Counting the bound states of the well (1 + 2r)/(1 + r)⁸

In the continuum in three dimensions, H = −∇² + V(r) (ħ = 1, mass ½), with V(r) = −2500(1 + 2r)/(1 + r)⁸. For E = 0, −200 and −500, limit the number N(ℓ) of levels below E with angular momentum ℓ, and the total Σ(2ℓ + 1)N(ℓ).

Limits and their constants are rounded outwards to the digits shown (lower ones down, upper ones up), before being turned into whole counts. The tables' limits and the percentages come from the printed numbers.

In t = ln r, N(ℓ) counts the levels of −d²/dt² − q below −λ², where λ = ℓ + ½ and q = r²(E − V). At E = 0, q = 2500r²(1 + 2r)/(1 + r)⁸, which peaks at r ≈ 0.45. As q ≤ 49.23 ≤ 7.5², only ℓ ≤ 6 can count (Hardy). Each nodal interval needs its own share of ∫q₊^p dt, where q₊ = max(q, 0) (Bargmann for p = 1, otherwise Glaser–Martin–Grosse–Thirring):
∫q₊ dt = 750/7 ≈ 107.14, times 1/2, gives N ≤ 53.58/λ
∫q₊² dt = 1562500/429 ≈ 3642.2, times 3/16, gives N ≤ 683.0/λ³
∫q₊⁴ dt ≈ 6166200, times 945/8192, gives N ≤ 711400/λ⁷
∫√q₊ dt ≈ 22.603, times 2/π, gives N ≤ 14.39, as V is monotonic (Calogero–Cohn)
Solvable wells in t, with y ∝ r^b, give both limits. Pöschl and Teller's c + Ay/(1 + y)² has ⌈(√(A + b²/4) − 2√(λ² − c))/b − ½⌉ levels. A negative count means none. Interval arithmetic proves:
(a) Aimed at ℓ = 4, y = (r/0.42)^(3/2) allows q ≥ −12.44 + 240y/(1 + y)², so N ≥ ⌈9.840 − 4√(λ² + 12.44)/3⌉.
(b) Aimed at ℓ = 0, y = (r/0.38)² allows q ≥ −0.75 + 188y/(1 + y)², so N ≥ ⌈6.373 − √(λ² + 0.75)⌉.
(c) Aimed at ℓ = 4, y = (r/0.43)² allows q ≤ 6.55 + 180y/(1 + y)², so N ≤ ⌈6.227 − √(λ² − 6.55)⌉ for λ² > 6.55.
(d) Aimed at ℓ = 0, y = (r/0.37)² allows q ≤ 0.07 + 284y/(1 + y)², so N ≤ ⌈7.941 − √(λ² − 0.07)⌉.
The table has the three integral limits that depend on λ, which are to be rounded down, and the lettered ones, which are to be rounded up. Then come the range that all the limits prove, Calogero and Cohn's included, and the true N from a validated node count.
ℓ | p=1 | p=2 | p=4 | (a) | (b) | (c) | (d) | proved | N
0 | 107.2 | 5470 | 91100000 | 5.09 | 5.37 | none | 7.52 | 6–8 | 7
1 | 35.8 | 203 | 41700 | 4.72 | 4.64 | none | 6.47 | 5–7 | 6
2 | 21.5 | 43.8 | 1170 | 4.07 | 3.72 | none | 5.46 | 5–6 | 5
3 | 15.4 | 15.94 | 111 | 3.21 | 2.76 | 3.84 | 4.46 | 4 | 4
4 | 11.91 | 7.50 | 19.1 | 2.21 | 1.79 | 2.53 | 3.45 | 3 | 3
5 | 9.75 | 4.11 | 4.68 | 1.12 | 0.80 | 1.36 | 2.45 | 2 | 2
6 | 8.25 | 2.49 | 1.46 | −0.03 | −0.19 | 0.26 | 1.45 | 0–1 | 1
The total, 140, is bracketed by 6 + 15 + 25 + 28 + 27 + 22 = 123 and 8 + 21 + 30 + 28 + 27 + 22 + 13 = 149. For ℓ ≤ 6, Bargmann alone allows 724, and all the integrals 344. Numerically, as λ rises from ½, N drops at λ ≈ 0.8960, 1.9685, 2.9672, 3.9187, 4.8361, 5.7275 and 6.5981. These have Σλ ≈ 26.9121 and Σλ³ ≈ 682.888, which are 50% and 99.98% of their Lieb–Thirring limits, 53.58 and 683.0.

At E = −200, q = 100r²(−2 + 25/(1 + r)⁸ + 50r/(1 + r)⁸), which peaks at r ≈ 0.26 and vanishes at 0.494. As q ≤ 26.93 ≤ 5.5², only ℓ ≤ 4 can count. The integrals are about 39.299, 740.04, 378540 and 11.094, so N ≤ 19.65/λ, 138.8/λ³, 43670/λ⁷ and 7.07.
Morse's c + A(2y − y²) has ⌈(√A − √(λ² − c))/|b| − ½⌉ levels.
(a) Aimed at ℓ = 3, y = r/0.26 allows q ≥ −12.63 + 39(2y − y²), so N ≥ ⌈5.744 − √(λ² + 12.63)⌉.
(b) Aimed at ℓ = 0, y = (r/0.28)^(5/4) allows q ≥ −1.76 + 27(2y − y²), so N ≥ ⌈3.656 − 4√(λ² + 1.76)/5⌉.
(c) Aimed at ℓ = 3, y = (r/0.24)³ allows q ≤ 6.73 + 88y/(1 + y)², so N ≤ ⌈8/3 − 2√(λ² − 6.73)/3⌉ for λ² > 6.73.
(d) Aimed at ℓ = 0, y = (r/0.23)² allows q ≤ 0.03 + 112y/(1 + y)², so N ≤ ⌈4.816 − √(λ² − 0.03)⌉.
ℓ | p=1 | p=2 | p=4 | (a) | (b) | (c) | (d) | proved | N
0 | 39.3 | 1120 | 5590000 | 2.15 | 2.52 | none | 4.35 | 3–5 | 3
1 | 13.1 | 41.2 | 2560 | 1.88 | 2.05 | none | 3.33 | 3–4 | 3
2 | 7.86 | 8.89 | 71.6 | 1.39 | 1.39 | none | 2.33 | 2–3 | 2
3 | 5.62 | 3.24 | 6.79 | 0.75 | 0.66 | 1.11 | 1.33 | 1–2 | 1
4 | 4.37 | 1.53 | 1.17 | 0.009 | −0.10 | 0.22 | 0.32 | 1 | 1
The total, 38, is bracketed by 3 + 9 + 10 + 7 + 9 = 38 and 5 + 12 + 15 + 14 + 9 = 55.

At E = −500, q = 500r²(−1 + 5/(1 + r)⁸ + 10r/(1 + r)⁸), which peaks at r ≈ 0.17 and vanishes at 0.296. As q ≤ 13.14 ≤ 4.5², only ℓ ≤ 3 can count. The integrals are about 17.373, 157.53, 19027 and 7.1519, so N ≤ 8.687/λ, 29.54/λ³, 2195/λ⁷ and 4.56.
(a) Aimed at ℓ = 2, y = (r/0.17)^(5/4) allows q ≥ −3.25 + 16(2y − y²), so N ≥ ⌈2.700 − 4√(λ² + 3.25)/5⌉.
(b) Aimed at ℓ = 0, y = (r/0.18)^(3/2) allows q ≥ −0.28 + 13(2y − y²), so N ≥ ⌈1.903 − 2√(λ² + 0.28)/3⌉.
(c) Aimed at ℓ = 2, y = (r/0.16)³ allows q ≤ 2.71 + 44y/(1 + y)², so N ≤ ⌈1.767 − 2√(λ² − 2.71)/3⌉ for λ² > 2.71.
(d) Aimed at ℓ = 0, y = (r/0.13)^(5/2) allows q ≤ 0.1 + 68y/(1 + y)², so N ≤ ⌈2.837 − 4√(λ² − 0.1)/5⌉.
ℓ | p=1 | p=2 | p=4 | (a) | (b) | (c) | (d) | proved | N
0 | 17.4 | 237 | 281000 | 1.20 | 1.41 | none | 2.53 | 2–3 | 2
1 | 5.80 | 8.76 | 129 | 0.82 | 0.84 | none | 1.67 | 1–2 | 1
2 | 3.48 | 1.90 | 3.60 | 0.23 | 0.19 | 0.52 | 0.86 | 1 | 1
3 | 2.49 | 0.69 | 0.35 | −0.45 | −0.46 | −0.29 | 0.05 | 0 | 0
The total, 10, is bracketed by 2 + 3 + 5 = 10 and 3 + 6 + 5 = 14.